Quantum free energy of scalar vibrations on a two-dimensional net with coordination 4 and 5 at T = 1/8

The infinite net has sites A to E in each cell (r₁,r₂). The bonds are A–B, A–B(−1,0), A–C, A–D(−1,−1), A–E(0,−1), B–C(1,0), B–D, B–E(0,−1), C–D, C–E, D–E and their translates, where a bare letter means cell 0. Each site has one displacement u, with mass 1 and a pinning energy (1/2)u². Bonds have energy ½κ(u − u′)², with κ = 1 on every bond. With ħ and Boltzmann's constant 1, bound W, the excess of the quantum over the classical free energy per mode.

Bounds are rounded outwards (lower ones down, upper ones up), and the gaps between them come from the printed numbers.

W is the mean of g = T ln(sinh y/y), y = 4√x, over the eigenvalues x = ω² of D, the matrix of force constants. As a sum of T ln(1 + x/ν²) over Matsubara frequencies ν, g(x) has derivatives of alternating sign. The absolute entries of D map the site weights (3, 3, 2, 2, 2) to (30, 30, 20, 20, 20), at most 10 times as much, so x ≤ 10, and pinning gives x ≥ 1.

Summing the squares in a row of Dᵏ gives the diagonal of D²ᵏ.
At A and B, D²: 6² + 5×1² = 41; D⁴: 41² + 3×11² + 2×10² + 2×2² + 9×1² = 2261.
At C and E, D²: 5² + 4×1² = 29; D⁴: 29² + 2×10² + 2×9² + 2² + 8×1² = 1215.
At D, D²: 5² + 4×1² = 29; D⁴: 29² + 2×11² + 2×9² + 2×2² + 8×1² = 1261.

For k = 0, 1, …, the moments mₖ = ⟨xᵏ⟩ begin 1, 27/5, 169/5, 1149/5, 8213/5, 60667/5, 91697, 3522847/5. The means of (10 − x)xᵏ begin 23/5, 101/5, 541/5, 3277/5, 21463/5, 29637. Those of (x − 1)xᵏ begin 22/5, 142/5, 196, 7064/5, 52454/5, 397818/5, and with both factors 78/5, 88, 2736/5, 18186/5.

A Gauss, Radau or Lobatto rule replaces the spectrum by a few weighted nodes with the same moments up to order K, fixing none, one or both ends of x's range as nodes. The others are the roots of a polynomial that is orthogonal under the weight which vanishes at those ends. The rule integrates a Hermite interpolant of g, whose remainder has one sign, so rules with a node at 1 give lower bounds and the others upper bounds.
K = 1: Lobatto gives (23/45) g(1) + (22/45) g(10) ≈ 0.1227 + 0.5756, so W ≥ 0.698.
   Gauss gives g(27/5), so W ≤ 0.797.
K = 2: Radau gives (29/150) g(1) + (121/150) g(71/11) ≈ 0.046 + 0.721, so W ≥ 0.767.
   Radau gives (529/645) g(101/23) + (116/645) g(10) ≈ 0.57031 + 0.21173, so W ≤ 0.783.
K = 3: Lobatto gives 0.13763 g(1) + 0.77113 g(220/39) + (349/3825) g(10) ≈ 0.0330 + 0.6319 + 0.1074, so W ≥ 0.7723.
   Gauss, from the roots of 58x² − 591x + 1231, gives 0.4299 g(2.919) + 0.57014 g(7.2704) ≈ 0.2267 + 0.5498, so W ≤ 0.7765.
K = 4: Radau, from the roots of 349x² − 4062x + 10672, gives 0.07665 g(1) + 0.4755 g(4.006) + 0.447867 g(7.63266) ≈ 0.01840 + 0.31102 + 0.44536, so W ≥ 0.7747.
   Radau, from the roots of 1121x² − 10365x + 19148, gives 0.34333 g(2.5514) + 0.6180 g(6.695) + 0.03865 g(10) ≈ 0.1649 + 0.5655 + 0.0455, so W ≤ 0.7759.
K = 5: Lobatto, from the roots of 4952x² − 53667x + 129036, gives 0.06266 g(1) + 0.41137 g(3.6007) + 0.50794 g(7.2367) + 0.018028 g(10) ≈ 0.01504 + 0.25043 + 0.48835 + 0.02122, so W ≥ 0.77504.
   Gauss, from the roots of 2667x³ − 39611x² + 172743x − 206837, gives 0.20303 g(1.9673) + 0.444857 g(4.99906) + 0.35211 g(7.8859) ≈ 0.08103 + 0.33694 + 0.35743, so W ≤ 0.77540.
K = 6: Radau, from the roots of 35519x³ − 578671x² + 2895723x − 4318241, gives 0.03976 g(1) + 0.2540 g(2.736) + 0.40268 g(5.5525) + 0.30354 g(8.0037) ≈ 0.00954 + 0.12807 + 0.32662 + 0.31101, so W ≥ 0.77524.
   Radau, from the roots of 226493x³ − 3199693x² + 13151457x − 14760035, gives 0.174420 g(1.83547) + 0.41604 g(4.6403) + 0.402827 g(7.65130) + 0.0067145 g(10) ≈ 0.066194 + 0.300054 + 0.401191 + 0.007905, so W ≤ 0.77535.

Gaps are relative to the last row's midpoint, W ≈ 0.775, and K = 9 is skipped.
K | W ≥ | W ≤ | gap/W
6 | 0.77524 | 0.77535 | 0.014%
7 | 0.775271 | 0.775309 | 0.0049%
8 | 0.775288 | 0.775302 | 0.0018%
10 | 0.7752931 | 0.7752948 | 0.00022%
11 | 0.77529350 | 0.77529413 | 8.1×10⁻⁵%
These rules and 20 exact moments took 0.09 s. The Wigner–Kirkwood series begins 9/5 − 1352/225 + 196096/4725 − 8410112/23625 ≈ −318.7, with growing terms. At K = 8, knowing only x ≤ 20 gives W ≤ 0.775305, and having no ceiling W ≤ 0.775309, which multiply the gap by 1.2 and 1.5. A floor of 0 in place of 1 gives W ≥ 0.775261, which multiplies it by 2.9.

The derivatives of √x and ln x alternate too, so the K = 11 rules put the zero-point energy per mode at 1.1338797 ≤ ⟨ω⟩/2 ≤ 1.1338827. Applied to T ln(2 sinh y), which includes the classical T ln(ω/T), they give the whole free energy per mode, 1.1338788 ≤ f ≤ 1.1338818.